Building Bazley's bound for ¹Σ⁺, ³Σ⁺ and ³Π in FN¹⁴⁺ at R = 0.4 bohr

Two electrons move in the continuum around fixed nuclei: F and N are a distance R apart, where R = 0.4. In atomic units Ĥ = h₁ + h₂ + 1/r₁₂, with h = −∇²/2 − 9/r_F − 7/r_N. Energies omit the nuclear repulsion, 63/0.4 = 157.5. The point group is C∞v, of whose rotations about the z axis only multiples of 45° are used to sort the states. In each of the sectors ¹Σ⁺ (totally symmetric), ³Σ⁺ and ³Π (transforming like x), the levels are E₀ ≤ E₁ ≤ …, with each multiplet counted once. Which configurations carry the lower bound on E₀?

Bounds are rounded outwards (lower ones down, upper ones up). Gaps and percentages come from the printed numbers.

The states of h below −9.9 are counted by the eigenvalues above 1 of its Birman–Schwinger kernel. Expanding that in 1300 Sturmians, with a bound on the rest, shows that eigenvalue number 15 is at most 0.964, so there are only 14: 6×σ + 3×π + δ. Gaussian orbitals |i⟩ approximate those, and 3×σ + 2×π more, marked °, allow for correlation. Bounds on their residuals prove h ≥ Σ eᵢ|i⟩⟨i| − 9.9(1 − P), where P projects on all 21. These are the main ones used below, with their radius about the centre of charge, their mean inverse distance from each kind of centre (which shows where they sit) and their e:

orbital | √⟨r²⟩ | ⟨1/r_F⟩ | ⟨1/r_N⟩ | e
1σ | 0.241 | 8.23 | 3.23 | −59.372
2σ | 0.311 | 3.76 | 6.85 | −43.059
1π | 0.456 | 2.69 | 2.43 | −24.376
3σ | 0.634 | 2.45 | 1.76 | −20.337
4σ | 0.57 | 2.43 | 2.50 | −16.803
5σ | 0.78 | 1.70 | 2.09 | −15.905
2π | 0.68 | 1.84 | 1.88 | −14.706
3π | 1.0 | 1.37 | 1.28 | −11.879
6σ | 1.2 | 1.24 | 1.02 | −10.361
7σ° | 0.52 | 4.57 | 4.45 | −7.378
8σ° | 0.58 | 3.89 | 5.48 | −5.385
4π° | 0.57 | 3.13 | 3.25 | −5.245
5π° | 0.68 | 3.35 | 2.56 | −2.817
9σ° | 0.68 | 6.11 | 2.97 | 0.344

Without repulsion a configuration has its bare energy, the sum of its e. A state with an electron outside P is only known to lie above −59.372 − 9.9 = −69.272, a ceiling on every bound from these orbitals. Bazley's projection restores part of the repulsion: by Cauchy–Schwarz, 1/r₁₂ is at least the operator that is (Q r₁₂ Q)⁻¹ on a set Q of configurations and 0 elsewhere, so that replacement lowers every level. A bound is set either by an eigenvalue of the matrix inside Q or by something left outside. Q starts from the lowest configuration. Each later step adds the lowest one outside if that holds the bound down, and otherwise the one that gains most at that step. The first few give a certificate: with their bare energies D on a diagonal and a rounded matrix M ≥ Q r₁₂ Q, completing squares in D + M⁻¹ − x leaves as many negative ones as there are eigenvalues below x. That is done with the exact M⁻¹ and shown rounded, without terms under 0.0005, and rounding M and x can leave it a little below the table's row for the same configurations. The conclusions use each table's last row, and not these short certificates.

¹Σ⁺ has 9·10/2 (σ⊗σ) + 5·6/2 (π⊗π) + 1·2/2 (δ⊗δ) = 61 configurations. From above, 256 correlated Gaussians give −113.8176, which leaves 4.9264 to recover from bare (1σ)².

added to Q | its bare energy | bound set by | E₀ ≥ | recovered
(1σ)² | −59.372 − 59.372 = −118.744 | Q's matrix | −115.039 | 75.2%
1σ 2σ | −59.372 − 43.059 = −102.431 | Q's matrix | −114.891 | 78.2%
1σ 3σ | −59.372 − 20.337 = −79.709 | Q's matrix | −114.802 | 80.0%
1σ 9σ° | −59.372 + 0.344 = −59.028 | Q's matrix | −114.724 | 81.6%
1σ 6σ | −59.372 − 10.361 = −69.733 | Q's matrix | −114.648 | 83.1%
(2σ)² | −43.059 − 43.059 = −86.118 | Q's matrix | −114.579 | 84.5%
1σ 8σ° | −59.372 − 5.385 = −64.757 | Q's matrix | −114.551 | 85.1%
all 61 |  | Q's matrix | −114.257 | 91.1%

For the first three, with x = −114.818:

rows of M | rows of M⁻¹, to four decimals | diagonal of D + M⁻¹ − x
0.271  −0.067  −0.065 | 3.9661  0.7294  0.3989 | 0.0401
−0.067  0.349  0.028 | 0.7294  3.0103  −0.0620 | 15.3973
−0.065  0.028  0.595 | 0.3989  −0.0620  1.7272 | 36.8362

The quadratic form is about 36.836(v₃ + 0.011v₁ − 0.002v₂)² + 15.397(v₂ + 0.047v₁)² + 0.0011v₁². Outside Q nothing is below (2σ)² at −86.118, so E₀ ≥ −114.818, against the table's −114.802.

³Σ⁺ has 9·8/2 (σ⊗σ) + 5·4/2 (π⊗π) = 46 configurations. From above, 256 correlated Gaussians give −99.9459, which leaves 2.4851 to recover from bare 1σ 2σ.

added to Q | its bare energy | bound set by | E₀ ≥ | recovered
1σ 2σ | −59.372 − 43.059 = −102.431 | Q's matrix | −100.218 | 89.1%
2σ 3σ | −43.059 − 20.337 = −63.396 | Q's matrix | −100.191 | 90.1%
2σ 7σ° | −43.059 − 7.378 = −50.437 | Q's matrix | −100.168 | 91.1%
2σ 4σ | −43.059 − 16.803 = −59.862 | Q's matrix | −100.133 | 92.5%
1σ 8σ° | −59.372 − 5.385 = −64.757 | Q's matrix | −100.112 | 93.3%
1σ 5σ | −59.372 − 15.905 = −75.277 | Q's matrix | −100.074 | 94.8%
2σ 6σ | −43.059 − 10.361 = −53.420 | Q's matrix | −100.066 | 95.2%
all 46 |  | Q's matrix | −99.998 | 97.9%

For the first three, with x = −100.175:

rows of M | rows of M⁻¹, to four decimals | diagonal of D + M⁻¹ − x
0.453  −0.062  −0.048 | 2.2586  0.2074  0.2147 | 0.0026
−0.062  0.703  −0.027 | 0.2074  1.4443  0.0922 | 38.2233
−0.048  −0.027  0.531 | 0.2147  0.0922  1.9073 | 51.6453

The quadratic form is about 51.645(v₃ + 0.004v₁ + 0.002v₂)² + 38.223(v₂ + 0.005v₁)² + 0.0006v₁². Outside Q nothing is below 1σ 3σ at −79.709, so E₀ ≥ −100.175, against the table's −100.168.

³Π has 9·5 (σ⊗π) + 5·1 (π⊗δ) = 50 configurations. From above, 256 correlated Gaussians give −81.3975, which leaves 2.3505 to recover from bare 1σ 1π.

added to Q | its bare energy | bound set by | E₀ ≥ | recovered
1σ 1π | −59.372 − 24.376 = −83.748 | Q's matrix | −81.725 | 86.1%
1σ 3π | −59.372 − 11.879 = −71.251 | Q's matrix | −81.670 | 88.4%
1σ 5π° | −59.372 − 2.817 = −62.189 | Q's matrix | −81.605 | 91.2%
1π 3σ | −24.376 − 20.337 = −44.713 | Q's matrix | −81.583 | 92.1%
2σ 2π | −43.059 − 14.706 = −57.765 | Q's matrix | −81.570 | 92.7%
2σ 4π° | −43.059 − 5.245 = −48.304 | Q's matrix | −81.554 | 93.3%
1σ 2π | −59.372 − 14.706 = −74.078 | Q's matrix | −81.544 | 93.8%
all 50 |  | Q's matrix | −81.469 | 97.0%

For the first three, with x = −81.609:

rows of M | rows of M⁻¹, to four decimals | diagonal of D + M⁻¹ − x
0.495  −0.118  −0.065 | 2.1573  0.3615  0.3878 | 0.0183
−0.118  0.967  −0.245 | 0.3615  1.2163  0.5449 | 11.5743
−0.065  −0.245  0.590 | 0.3878  0.5449  1.9639 | 21.3839

The quadratic form is about 21.384(v₃ + 0.018v₁ + 0.025v₂)² + 11.560(v₂ + 0.030v₁)² + 0.0006v₁². Outside Q nothing is below 1σ 2π at −74.078, so E₀ ≥ −81.609, against the table's −81.605.

Taking out of the full Q every configuration with an orbital of one symmetry lowers the bounds by:

orbitals | ¹Σ⁺ | ³Σ⁺ | ³Π
σ | 4.487 (to bare (1σ)²) | 2.433 (to bare 1σ 2σ) | 2.279 (to bare 1σ 1π)
π | 0.108 | 0.015 | 2.279 (to bare 1σ 1π)
δ | under 0.001 | unused | 0.008

The full bounds took 11 s. In the vector that attains each (uncertified), the slack comes from the projected repulsion and from replacing h by e. Those two parts reach from the unrounded bound up to that vector's own true energy, and so need not add up to the gap to the Gaussians' upper bound. That gap is also given relative to the ionization energy (the ion's ground energy, from a separate trial function, less this level's upper bound: −59.362 + 113.817 = 54.455 for ¹Σ⁺, −59.362 + 99.945 = 40.583 for ³Σ⁺, −59.362 + 81.397 = 22.035 for ³Π).

sector | leading weights | true − projected repulsion | ⟨h₁ + h₂⟩ − bare | gap
¹Σ⁺ | (1σ)² 0.995, 1σ 2σ 0.0034, (2σ)² 0.00042 | 4.8140 − 4.3766 = 0.4374 | 0.0245 | 0.4394 (0.81%)
³Σ⁺ | 1σ 2σ 0.999 | 2.4559 − 2.4190 = 0.0369 | 0.0169 | 0.0521 (0.13%)
³Π | 1σ 1π 0.997, 1σ 3π 0.0011, 1σ 2π 0.00041 | 2.3047 − 2.2444 = 0.0603 | 0.0181 | 0.0715 (0.32%)